Delsarte–Yudin bounds for 96 pure states on ℂP³ with the Riesz repulsion 1/r⁴

N = 96 pure states of a system with 4 levels act as classical particles. Unit vectors x and y have the distance r = √(1 − |⟨x,y⟩|²). The energy E sums 1/r⁴ over all 4560 pairs, and E₀ is its minimum.

Bounds are rounded outwards (lower ones down, upper ones up). Gaps come from the printed bounds.

With t = |⟨x,y⟩|², a pair has f(t) = 1/(1 − t)². The zonal polynomials of ℂP³ are P₁ = (4t − 1)/3, P₂ = (15t² − 10t + 1)/6, P₃ = (56t³ − 63t² + 18t − 1)/10, P₄ = (210t⁴ − 336t³ + 168t² − 28t + 1)/15, … By the addition theorem, each structure factor S_k = 1 + (1/48) Σ_pairs P_k(t) is a sum of squares. For h = Σ c_k P_k,
E = 4608 c₀ − 48 h(1) + Σ_pairs (f − h) + 48 Σ_(k≥1) c_k S_k,
so E₀ ≥ 4608 c₀ − 48 h(1) if h ≤ f and c₁, c₂, … ≥ 0.

Where should h touch f? The uniform moments are ⟨t^j⟩ = 1/4, 1/10, 1/20, 1/35, … If S₁ to S_m vanished, a particle's 95 partners would have Σ t^j = 96⟨t^j⟩ − 1 = 23, 43/5, 19/5, 61/35, … up to j = m. Rule m, the Gauss or Radau quadrature for these sums, puts w partners at each root t of a polynomial. As f's derivatives are nonnegative, its Hermite interpolant there is an h ≤ f. Each has c_k ≥ 0, and proves E₀ ≥ 48 Σ w f. The last column is the rule's own 1 + Σ w P_(m+1)(t), which no real configuration can make negative. All entries are calculated from the unrounded t and w.
m | polynomial | t (w) | f(t) | lower bound | S_(m+1)
1 | 95t − 23 | 0.242 (95) | 1.741 | 7938 | −7.6
2 | t(115t − 43) | 0 (33.49), 0.374 (61.51) | 1.000, 2.551 | 9139 | −3.3
3 | 150t² − 85t + 7 | 1/10 (58.18), 7/15 (36.82) | 1.235, 3.516 | 9660.8 | 0.13
At m = 4 the rule needs w = −4.8 at t = 0. Rule 3 has S₅ = 3.1, S₆ = −0.010, S₇ = 0.64, S₈ = 1.5, S₉ = 0.87.

For an explicit h of degree 3, round the nodes to 0.1, 0.1, 0.45, 0.45 (doubled where h is tangent). Calculated unrounded and shown to 5 decimals, f's divided differences are
order 0: 1.23457, 1.23457, 3.30579, 3.30579
order 1: 2.74348, 5.91776, 12.02104
order 2: 9.06937, 17.43792
order 3: 23.91016
h = 1.23457 + 2.74348(t − 0.1) + 9.06937(t − 0.1)² + 23.91016(t − 0.1)²(t − 0.45)
= 0.94332 + 3.32063t − 6.47223t² + 23.91016t³
= 2.32176 + 6.93976 P₁ + 8.17068 P₂ + 4.26967 P₃.
Here f − h = (t − 0.1)²(t − 0.45)² f⁽⁴⁾(ξ)/24 ≥ 0, h(1) = 21.70187 and E₀ ≥ 9656.

Rule 3 violates S₆ ≥ 0. Linear programs go further, with h ≤ f proved in interval arithmetic.
degree | k > 3 held at S_k ≈ 0 | nearest shells t (w) with w ≥ 0.01, uncertified | lower bound | next S_k ≤ −0.002 (k ≤ 16) | seconds
6 | 6 | 0 (0.1), 0.1 (58.11), 0.467 (36.79) | 9661.1 | – | 0.03

The best of 1000 numerical descents has, numerically, 96 inequivalent sites, with t from 0.001 to 0.584. Its verified energy gives 9661.1 ≤ E₀ ≤ 9742.9. Random positions average 13680, so the correlation energy (the amount that the upper bound saves) is 3937. Relative to the correlation energy, the gap is 46% at degree 1, 15% at 2, 2.1% at 3 and 2.1% at 6.

Of the remaining gap of 81.8, Σ (f − h) supplies 73.4% (all shares are uncertified, and from unrounded values). Here the trial's pairs are assigned to the relaxed optimum's nearest shell in t:
r | partners, relaxed | partners, trial | share of gap
0.730 | 36.8 | 35.65 | 55.2%
0.949 | 58.1 | 52.02 | 16.8%
1.000 | 0.10 | 7.33 | 1.4%
The S_k supply 26.6%. Forbidding P_k at degree 6 adds the last column to the relative gap. A 0 means zero within the solvers' tolerance.
k | c_k | relaxed S_k | trial S_k | share of gap | loss
1 | 6.96 | 0 | 0.00028 | 0.1% | 113%
2 | 8.30 | 0 | 0.0022 | 1.1% | 39%
3 | 4.18 | 0 | 0.015 | 3.7% | 12%
4 | 0 | 0.13 | 0.58 | 0% | 0
5 | 0 | 3.1 | 2.2 | 0% | 0
6 | 0.661 | 0 | 0.56 | 21.7% | 0.0078%

No slack term can exceed the gap, so a ground state has every r ≥ 0.31 (by interval bounds on the last f − h; the trial's least is 0.645) and S₁ ≤ 81.8/(48c₁) ≤ 0.25.